Heisenberg network of seven spins with a uniform cavity mode

With Pauli matrices X, Y, Z, and no cut-off on the quanta, whose energy is the unit,
H = h + a†a + gV(a + a†), g = 0.3,
h = X₁ + X₂ + X₃ + X₄ + X₅ + X₆ + X₇ + 0.5(X₁X₂ + Y₁Y₂ + Z₁Z₂ + X₂X₃ + Y₂Y₃ + Z₂Z₃ + X₂X₆ + Y₂Y₆ + Z₂Z₆ + X₃X₄ + Y₃Y₄ + Z₃Z₄ + X₃X₅ + Y₃Y₅ + Z₃Z₅ + X₃X₇ + Y₃Y₇ + Z₃Z₇ + X₄X₅ + Y₄Y₅ + Z₄Z₅ + X₅X₆ + Y₅Y₆ + Z₅Z₆),
V = Z₁ + Z₂ + Z₃ + Z₄ + Z₅ + Z₆ + Z₇.
Enclose the lowest energy E.

Bounds are rounded outwards (lower ones down, upper ones up). Gaps come from the printed numbers.

h has the lowest level −7.5527. With |A|² = A†A, dropping |a + gV|² leaves h − 0.09V² ≥ −7.850, where
V² = 7 + 2(Z₁Z₂ + Z₁Z₃ + Z₁Z₄ + Z₁Z₅ + Z₁Z₆ + Z₁Z₇ + Z₂Z₃ + Z₂Z₄ + Z₂Z₅ + Z₂Z₆ + Z₂Z₇ + Z₃Z₄ + Z₃Z₅ + Z₃Z₆ + Z₃Z₇ + Z₄Z₅ + Z₄Z₆ + Z₄Z₇ + Z₅Z₆ + Z₅Z₇ + Z₆Z₇).
The bound ignores the commutators
C = [h, V] = −2i(Y₁ + Y₂ + Y₃ + Y₄ + Y₅ + Y₆ + Y₇),
D = [V, C] = −4(X₁ + X₂ + X₃ + X₄ + X₅ + X₆ + X₇),
C†C = 28 + 8(Y₁Y₂ + Y₁Y₃ + Y₁Y₄ + Y₁Y₅ + Y₁Y₆ + Y₁Y₇ + Y₂Y₃ + Y₂Y₄ + Y₂Y₅ + Y₂Y₆ + Y₂Y₇ + Y₃Y₄ + Y₃Y₅ + Y₃Y₆ + Y₃Y₇ + Y₄Y₅ + Y₄Y₆ + Y₄Y₇ + Y₅Y₆ + Y₅Y₇ + Y₆Y₇).

Eigenstates have ⟨[H, Va]⟩ = ⟨(C − V)a − gV²⟩ = 0. Adding cg times this and its adjoint turns the square into |a + g(1 − c)V − gcC|², and leaves h − g²[(1 + c²)V² − c(1 − c)D + c²C†C]. Its lowest level, a lower bound on E for any c, is at least −7.740 at c = 0.15, −7.727 at 0.2, −7.725 at 0.25, −7.734 at 0.3 and −7.789 at 0.4 (near the best of eleven values tried, 40 ms in all). For c = 0.25 the operator is
h − 0.095625V² + 0.016875D − 0.005625C†C = −0.826875 + 0.9325(X₁ + X₂ + X₃ + X₄ + X₅ + X₆ + X₇) + 0.5(X₁X₂ + X₂X₃ + X₂X₆ + X₃X₄ + X₃X₅ + X₃X₇ + X₄X₅ + X₅X₆) + 0.455(Y₁Y₂ + Y₂Y₃ + Y₂Y₆ + Y₃Y₄ + Y₃Y₅ + Y₃Y₇ + Y₄Y₅ + Y₅Y₆) + 0.30875(Z₁Z₂ + Z₂Z₃ + Z₂Z₆ + Z₃Z₄ + Z₃Z₅ + Z₃Z₇ + Z₄Z₅ + Z₅Z₆) − 0.045(Y₁Y₃ + Y₁Y₄ + Y₁Y₅ + Y₁Y₆ + Y₁Y₇ + Y₂Y₄ + Y₂Y₅ + Y₂Y₇ + Y₃Y₆ + Y₄Y₆ + Y₄Y₇ + Y₅Y₇ + Y₆Y₇) − 0.19125(Z₁Z₃ + Z₁Z₄ + Z₁Z₅ + Z₁Z₆ + Z₁Z₇ + Z₂Z₄ + Z₂Z₅ + Z₂Z₇ + Z₃Z₆ + Z₄Z₆ + Z₄Z₇ + Z₅Z₇ + Z₆Z₇).

The adiabatic bound works with the coordinate q = (a + a†)/2 instead. The zero-point energy of an oscillator of frequency κ gives a†a ≥ (1 − κ²)q² − (1 − κ)/2, and what is left can be minimized at each q. The lowest level of h + 0.6qV is concave in q, so it lies above its chords, and its slope is at most 4.2 in size. At q = 0, ±0.4, …, ±2.8 it is at least −7.553, −7.638, −7.881, −8.25, −8.712, −9.253, −10.208, −11.218. With κ = 0.65 the worst piece is −7.553 − 0.2125q + 0.5775q² − 0.175, at q ≈ 0.184, so E ≥ −7.748. A finer and wider grid gives −7.709 at κ = 0.7, and a coherent state at q = 0 gives E ≤ −7.552.

Ritz gives −7.642 with 1 quantum, −7.6551 with 2 and −7.657286 with 4. From below, E ≥ x if every 128×128 pivot Fₙ = h + n − x − (n + 1)g²VFₙ₊₁⁻¹V is positive, where a completed square shows Fₙ ≥ n/2 for large n. With that and Ritz at 27 quanta, E is in [−7.6573117, −7.6573116] (0.3 s). Relative to the shift from h's level (≈ 0.105) the gaps are 184% (square), 64% (commutator) and 49% (adiabatic).

uncertified means | h | V² | D | C†C
lowest level at c = 0 | −7.52 | 3.61 | 11.89 | 9.78
at c = 0.25 | −7.53 | 3.56 | 11.90 | 9.97
Ritz state, with ⟨a†a⟩ ≈ 0.055 | −7.47 | 3.39 | 11.66 | 11.76

As g varies, with the lower bounds on the left:
g | square | commutator (c) | adiabatic (κ) | E | coherent state
0.075 | −7.570 | −7.563 (0.2) | −7.563 (0.98) | [−7.559, −7.558] | −7.552
0.15 | −7.622 | −7.592 (0.25) | −7.588 (0.93) | [−7.577, −7.576] | −7.552
0.225 | −7.713 | −7.644 (0.25) | −7.641 (0.85) | [−7.608, −7.607] | −7.552
0.3 | −7.850 | −7.725 (0.25) | −7.709 (0.7) | [−7.658, −7.657] | −7.552
0.45 | −8.308 | −8.046 (0.2) | −8.225 (0.05) | [−7.864, −7.863] | −7.737
0.6 | −14.454 | −14.411 (0.03) | −14.835 (0) | [−14.344, −14.343] | −14.321